Ground-state bootstrap of three planar rotors with nematic coupling

The angles φⱼ have period 2π, and nⱼ = −i ∂/∂φⱼ has no cut-off. H = n₁² + n₂² + n₃² + V, with
  V = −2 cos φ₁ − 2 cos φ₂ − 2 cos φ₃ − 0.5 cos(2φ₁ − 2φ₃) − 0.5 cos(2φ₁ − 2φ₂) − 0.5 cos(2φ₂ − 2φ₃).
Bound the ground energy E₀ on both sides.

Bounds, including derived ones, are rounded outwards (lower ones down, upper ones up). Gaps and growth factors come from the printed numbers.

The ground state is invariant under (φ₁, φ₂, φ₃) → (−φ₁, −φ₂, −φ₃), (φ₂, φ₃) → (φ₃, φ₂) and (φ₁, φ₂) → (φ₂, φ₁). For an angle θ, write i[H, θ] = 2κm with [θ, m] = i, and V′ = i[m, V]. The stationarity of m sin tθ is the recursion 2κt⟨m cos tθ m⟩ = ⟨V′ sin tθ⟩ − ½κt³⟨cos tθ⟩. For instance, at t = 1:
  θ = 2φ₁ − 2φ₃: κ = 8, m = 0.25n₁ − 0.25n₃, V′ = 0.5 sin φ₁ − 0.5 sin φ₃ + 0.5 sin(2φ₁ − 2φ₃) + 0.25 sin(2φ₁ − 2φ₂) + 0.25 sin(2φ₂ − 2φ₃)
    ⟨m cos θ m⟩ = (2 + 2⟨cos(2φ₁ − φ₃)⟩ + 2⟨cos(φ₁ − 2φ₃)⟩ − 32⟨cos(2φ₁ − 2φ₃)⟩ + ⟨cos(2φ₁ − 2φ₂)⟩ + ⟨cos(2φ₂ − 2φ₃)⟩ − 2⟨cos(3φ₁ − 2φ₃)⟩ − 2⟨cos(2φ₁ − 3φ₃)⟩ − 2⟨cos(4φ₁ − 4φ₃)⟩ − ⟨cos(4φ₁ − 2φ₂ − 2φ₃)⟩ − ⟨cos(2φ₁ + 2φ₂ − 4φ₃)⟩)/128
  θ = φ₁: κ = 1, m = n₁, V′ = 2 sin φ₁ + sin(2φ₁ − 2φ₃) + sin(2φ₁ − 2φ₂)
    ⟨m cos θ m⟩ = 0.5 − 0.25⟨cos φ₁⟩ − 0.5⟨cos 2φ₁⟩ + 0.25⟨cos(φ₁ − 2φ₃)⟩ + 0.25⟨cos(φ₁ − 2φ₂)⟩ − 0.25⟨cos(3φ₁ − 2φ₃)⟩ − 0.25⟨cos(3φ₁ − 2φ₂)⟩

For a real periodic F, H is the local energy ε = (H exp F)/exp F plus a positive form in the operators ∂ⱼ − ∂ⱼF. Take
  F = 0.92 cos φ₁ + 0.92 cos φ₂ + 0.92 cos φ₃ + 0.05 cos(2φ₁ − 2φ₃) + 0.05 cos(2φ₁ − 2φ₂) + 0.05 cos(2φ₂ − 2φ₃)
  ∂₁F = −0.92 sin φ₁ − 0.1 sin(2φ₁ − 2φ₃) − 0.1 sin(2φ₁ − 2φ₂)
  ∂₂F = −0.92 sin φ₂ + 0.1 sin(2φ₁ − 2φ₂) − 0.1 sin(2φ₂ − 2φ₃)
  ∂₃F = −0.92 sin φ₃ + 0.1 sin(2φ₁ − 2φ₃) + 0.1 sin(2φ₂ − 2φ₃)
  ε = −1.2996 − 1.08 cos φ₁ − 1.08 cos φ₂ − 1.08 cos φ₃ + 0.4232 cos 2φ₁ + 0.4232 cos 2φ₂ + 0.4232 cos 2φ₃ − 0.092 cos(2φ₁ − φ₃) − 0.092 cos(2φ₁ − φ₂) − 0.092 cos(φ₁ − 2φ₃) − 0.092 cos(φ₁ − 2φ₂) − 0.092 cos(2φ₂ − φ₃) − 0.092 cos(φ₂ − 2φ₃) − 0.11 cos(2φ₁ − 2φ₃) − 0.11 cos(2φ₁ − 2φ₂) − 0.11 cos(2φ₂ − 2φ₃) + 0.092 cos(3φ₁ − 2φ₃) + 0.092 cos(3φ₁ − 2φ₂) + 0.092 cos(2φ₁ − 3φ₃) + 0.092 cos(2φ₁ − 3φ₂) + 0.092 cos(3φ₂ − 2φ₃) + 0.092 cos(2φ₂ − 3φ₃) + 0.01 cos(4φ₁ − 4φ₃) + 0.01 cos(4φ₁ − 2φ₂ − 2φ₃) + 0.01 cos(4φ₁ − 4φ₂) + 0.01 cos(2φ₁ + 2φ₂ − 4φ₃) + 0.01 cos(2φ₁ − 4φ₂ + 2φ₃) + 0.01 cos(4φ₂ − 4φ₃)
A sum of squares proves ε ≥ −3.88, so E₀ ≥ −3.88.

At level L, an operator O combines products of up to L of V's exponentials, and of up to L − 1 with one nⱼ. Every state has ⟨O†O⟩ ≥ 0, and the ground state is stationary and has ⟨O†[H, O]⟩ ≥ 0 too. The least and greatest ⟨H⟩ that they allow bound E₀, by exactly checked semidefinite duals. The gap is from the lower bound to the best trial energy, relative to the energy gained from V, −E₀ ≈ 3.44.

L | operators | lower, from ⟨O†O⟩ alone | lower | upper | gap | seconds
1 | 16 | −4.09 | −3.84 | none | 0.12 | 0.1
2 | 118 | −3.450 | −3.4445 | −2.18 | 0.0019 | 7

Trial states give E₀ ≤ −3.400 (a product state) and E₀ ≤ −3.4379 (all |nⱼ| ≤ 9). With constraints left out at level 2:

restriction | lower | distance from the best trial energy grows by
no exponential multiplies an nⱼ | −3.469 | ×4.7
only multiples of one term's angle | −3.458 | ×3.0
no product of two exponentials | −3.500 | ×9.4
no new operator uses 2φ₁ − 2φ₃, 2φ₁ − 2φ₂ or 2φ₂ − 2φ₃ | −3.458 | ×3.0
no new operator uses φ₁, φ₂ or φ₃ | −3.66 | ×34

The constraints bound other means too. The last two columns are uncertified.

mean of | certified at level 2, with ⟨H⟩ ≤ the trial energy | an optimum of ⟨O†O⟩ ≥ 0 at level 1 | product state
cos(2φ₁ − 2φ₂) | [0.1987, 0.2034] | 0.39 | 0.15
cos φ₁ | [0.7742, 0.7832] | 0.78 | 0.78
n₁² | [0.502, 0.522] | 0.39 | 0.50
n₁n₂ | [−0.0418, −0.0364] | −0.024 | 0 within 10⁻⁴

O = −sin φ₁ − sin φ₂ − sin φ₃ has zero mean, ⟨O[H, O]⟩ ≤ 2.08 and ⟨O²⟩ ≥ 1.065, so E₁ − E₀ ≤ 1.954 (diagonalization gives 1.785). Second-order perturbation theory gives −6.05, which is provably too low. The harmonic approximation min V + ½Σω, with min V ≈ −7.5 and ω ≈ 2, 4, 4, gives −2.5, which is provably too high.